Anticommutation bounds for the Kitaev model in a field on a 12-site fragment of the square lattice

With Pauli matrices X, Y, Z on 12 sites, H is the sum of
XᵢXⱼ on i–j = 1–2, 3–4, 5–6, 8–9, 10–11
YᵢYⱼ on i–j = 2–8, 3–9, 4–10, 5–11, 6–12
3ZᵢZⱼ on i–j = 2–3, 4–5, 6–7, 9–10, 11–12
−Zᵢ on every site
Bound its lowest eigenvalue E₀.

Bounds, including those on the stars' eigenvalues, are rounded outwards (lower ones down, upper ones up). Percentages come from the printed bounds.

The 27 terms alone give E₀ ≥ −22×1 − 5×3 = −37. If strings P anticommute in pairs, (Σ cP)² = Σ c². Split H into such groups, and add up their minima:
  X₁X₂ + Y₂Y₈ + 3Z₂Z₃ ≥ −√11
  X₃X₄ + Y₄Y₁₀ + 3Z₄Z₅ ≥ −√11
  X₅X₆ + Y₆Y₁₂ + 3Z₆Z₇ ≥ −√11
  X₈X₉ + Y₃Y₉ + 3Z₉Z₁₀ ≥ −√11
  X₁₀X₁₁ + Y₅Y₁₁ + 3Z₁₁Z₁₂ ≥ −√11
  the 12 terms left, one by one, ≥ −12
So E₀ ≥ −5×√11 − 12×1 ≥ −28.584.

Or split H into stars, each with the field on a site and half of each of its bonds. Their lowest eigenvalues are at least −1.119 for {1}, −2.599 for {2…6,9,10,11}, −2.5 for {7}, −1.225 for {8} and −2.55 for {12}, so E₀ ≥ −28.186.

From above, take a stabilizer state with Z₁ = Z₂ = Z₄ = Z₇ = Z₈ = Z₉ = Z₁₁ = +1 and Z₂Z₃ = Z₄Z₅ = Z₆Z₇ = Z₉Z₁₀ = Z₁₁Z₁₂ = −1. Then Z₃ = Z₂Z₃·Z₂ = −1 (frustrated), Z₅ = Z₄Z₅·Z₄ = −1 (frustrated), Z₆ = Z₆Z₇·Z₇ = −1 (frustrated), Z₁₀ = Z₉Z₁₀·Z₉ = −1 (frustrated) and Z₁₂ = Z₁₁Z₁₂·Z₁₁ = −1 (frustrated). The other 10 terms average 0, as each anticommutes with one of these (X₁X₂ with Z₁, X₃X₄ with Z₄, X₅X₆ with Z₄Z₅, X₈X₉ with Z₈, X₁₀X₁₁ with Z₁₁, Y₂Y₈ with Z₂, Y₃Y₉ with Z₉, Y₄Y₁₀ with Z₄, …). So E₀ ≤ −5×3 − 7×1 + 5×1 = −17.

A Lanczos vector on 4096 states certifies E₀ ≤ −18.17961. Relative to that upper bound, the groups are 57% off, the stars 55% and the stabilizer state 6.5%. A moment bound minimizes ⟨H⟩ requiring only ⟨O†O⟩ ≥ 0, for O in the span of 1 and:
  the 36 single Paulis (188 moments after symmetry): E₀ ≥ −25.895, 42% off
  the 27 terms, knowing only which anticommute (Lovász): E₀ ≥ −27.982, 54% off
  the terms, with their true products (317 moments): E₀ ≥ −18.948, 4.2% off
  + all strings on a site or bond (2375 moments, 5 s): E₀ ≥ −18.399, 1.2% off
  + products of touching terms (3038 moments, 9 s): E₀ ≥ −18.227, 0.26% off

Uncertified means of each type of term:
term | Lovász | last relaxation | a ground state
XX | −0.193 | −0.262 | −0.250
YY | −0.192 | −0.260 | −0.243
ZZ | −0.962 | −0.900 | −0.909
Z | 0.968 | 0.177 | 0.173